Bounds along a uniform stretch of BeHe₂⁶⁺ (line)

Two electrons move in the continuum around fixed nuclei: He(1), Be and He(2) lie on a line in that order, with spacing R. In atomic units Ĥ = h₁ + h₂ + 1/r₁₂ + 18/R, with h = −∇²/2 − 2/r_He(1) − 4/r_Be − 2/r_He(2), and the last term of Ĥ is the Coulomb energy among the centres. A third electron is also added, with its own h and repulsions. The point group is D∞h, of whose rotations about the z axis only multiples of 45° are used to sort the states. Enclose the lowest singlet, triplet, doublet and quartet at R = 0.6, 1 and 1.5, and the two-electron levels between those sizes.

Bounds are rounded outwards (lower ones down, upper ones up), with a²L rounded down and the tangents' coefficients up. Gaps come from the printed numbers.

Certified lower bounds on the lowest few levels of h are:

R | 1σg | 1σu | 2σg | 1πu
0.6 | −14.654 | −8.338 | −6.068 | −6.076
1 | −12.024 | −6.891 | −6.036 | −5.103
1.5 | −10.674 | −5.593 | −5.320 | −4.336

The electrons' repulsion is positive, so filling those levels gives a lower bound, called bare. Bazley's bound restores part of the repulsion, by the Cauchy–Schwarz inequality 1/r₁₂ ≥ (Q r₁₂ Q)⁻¹ on a set Q of orbital pairs. Correlated Gaussians give the upper bound. If that lies below Bazley's bound ρ on the next level of the same symmetry (or a later one, if several are treated together), their residual, weighted by the inverse kinetic energy, gives a third lower bound (Temple and Lehmann). The lowest singlet has no node and so is totally symmetric, while for other spins the lower bounds are taken over every symmetry and Gaussians are tried in the likeliest. The leading configurations' weights are uncertified. These first tables omit the Coulomb energy among the centres, and give in brackets the gap to the upper bound as a share of the trial function's mean electron repulsion W.

R | lowest singlet found | W | bare | Bazley | ρ | best enclosure
0.6 | ¹Σg⁺ (1σg)² 98% | 2.304 | −29.308 | −27.032 (7.0%) | −19.371 | [−26.87067067, −26.87066542] (0.00023%)
1 | ¹Σg⁺ (1σg)² 98% | 2.165 | −24.048 | −21.908 (8.5%) | −16.939 | [−21.7236812, −21.7236531] (0.0013%)
1.5 | ¹Σg⁺ (1σg)² 98% | 2.180 | −21.348 | −19.192 (8.7%) | −15.198 | [−19.0021041, −19.0020888] (0.00070%)

R | lowest triplet found | W | bare | Bazley | ρ | best enclosure
0.6 | ³Σu⁺ 1σg 1σu over 99% | 1.251 | −22.992 | −21.727 (1.4%) | −17.462 | [−21.7091717, −21.7091559] (0.0013%)
1 | ³Σu⁺ 1σg 1σu over 99% | 0.993 | −18.915 | −17.907 (1.3%) | −14.552 | [−17.8936894, −17.8936629] (0.0027%)
1.5 | ³Σu⁺ 1σg 1σu 98% | 0.762 | −16.267 | −15.480 (1.4%) | −13.248 | [−15.4695084, −15.4694771] (0.0041%)

R | lowest doublet found | W | bare | Bazley | ρ | best enclosure
0.6 | ²Σu⁺ | 4.820 | −37.646 | −32.733 (4.4%) | −29.205 | [−32.5419, −32.5197] (0.46%)
1 | ²Σu⁺ | 4.069 | −30.939 | −26.771 (5.1%) | −23.861 | [−26.56720, −26.56355] (0.090%)
1.5 | ²Σu⁺ | 3.602 | −26.941 | −23.250 (5.6%) | −21.023 | [−23.071, −23.04971] (0.59%)

R | lowest quartet found | W | bare | Bazley | ρ | best enclosure
0.6 | ⁴Σu⁺ | 3.047 | −29.068 | −25.913 (1.3%) | −24.244 | [−25.9073, −25.8736] (1.1%)
1 | ⁴Σu⁺ | 2.458 | −24.951 | −22.433 (1.1%) | −20.395 | [−22.40791, −22.40516] (0.11%)
1.5 | ⁴Σu⁺ | 1.835 | −21.587 | −19.683 (0.87%) | −17.848 | [−19.66925, −19.66697] (0.12%)

R | triplet − singlet with Bazley's bounds | with the best
0.6 | [5.14366542, 5.3228441] | [5.16149372, 5.16151477]
1 | [3.8166531, 4.0143371] | [3.8299637, 3.8300183]
1.5 | [3.5220888, 3.7225229] | [3.5325804, 3.5326270]

Scaling lengths by R turns R²Ĥ into a kinetic energy plus R times a fixed potential, so for the total energy R²E is concave. At each size a, adding the centres' unrounded energy gives totals L ≤ E ≤ U. Chords of a²L bound R²E from below, and the trial function, of kinetic energy T, gives the tangent a²T + a(U − T)R from above. U is raised by 0.0001, which covers the rounding of T for R ≥ a/2.

a | singlet [L, U] | T | a²L | tangent | halfway to the next size
0.6 | [3.1293, 3.1295] | 14.9949 | 1.1265 | 5.3982 − 7.1192R | E(0.8) ∈ [−2.1, −0.4]
1 | [−3.7237, −3.7235] | 13.5682 | −3.7237 | 13.5682 − 17.2917R | E(1.25) ∈ [−6.3, −5.1]
1.5 | [−7.0022, −7.0019] | 13.5964 | −15.7550 | 30.5919 − 30.8974R | —

a | triplet [L, U] | T | a²L | tangent | halfway to the next size
0.6 | [8.2908, 8.2910] | 13.7508 | 2.9846 | 4.9503 − 3.2758R | E(0.8) ∈ [2.4, 3.7]
1 | [0.1063, 0.1065] | 11.1626 | 0.1063 | 11.1626 − 11.0561R | E(1.25) ∈ [−2.47, −1.70]
1.5 | [−3.4696, −3.4693] | 10.2429 | −7.8066 | 23.0466 − 20.5683R | —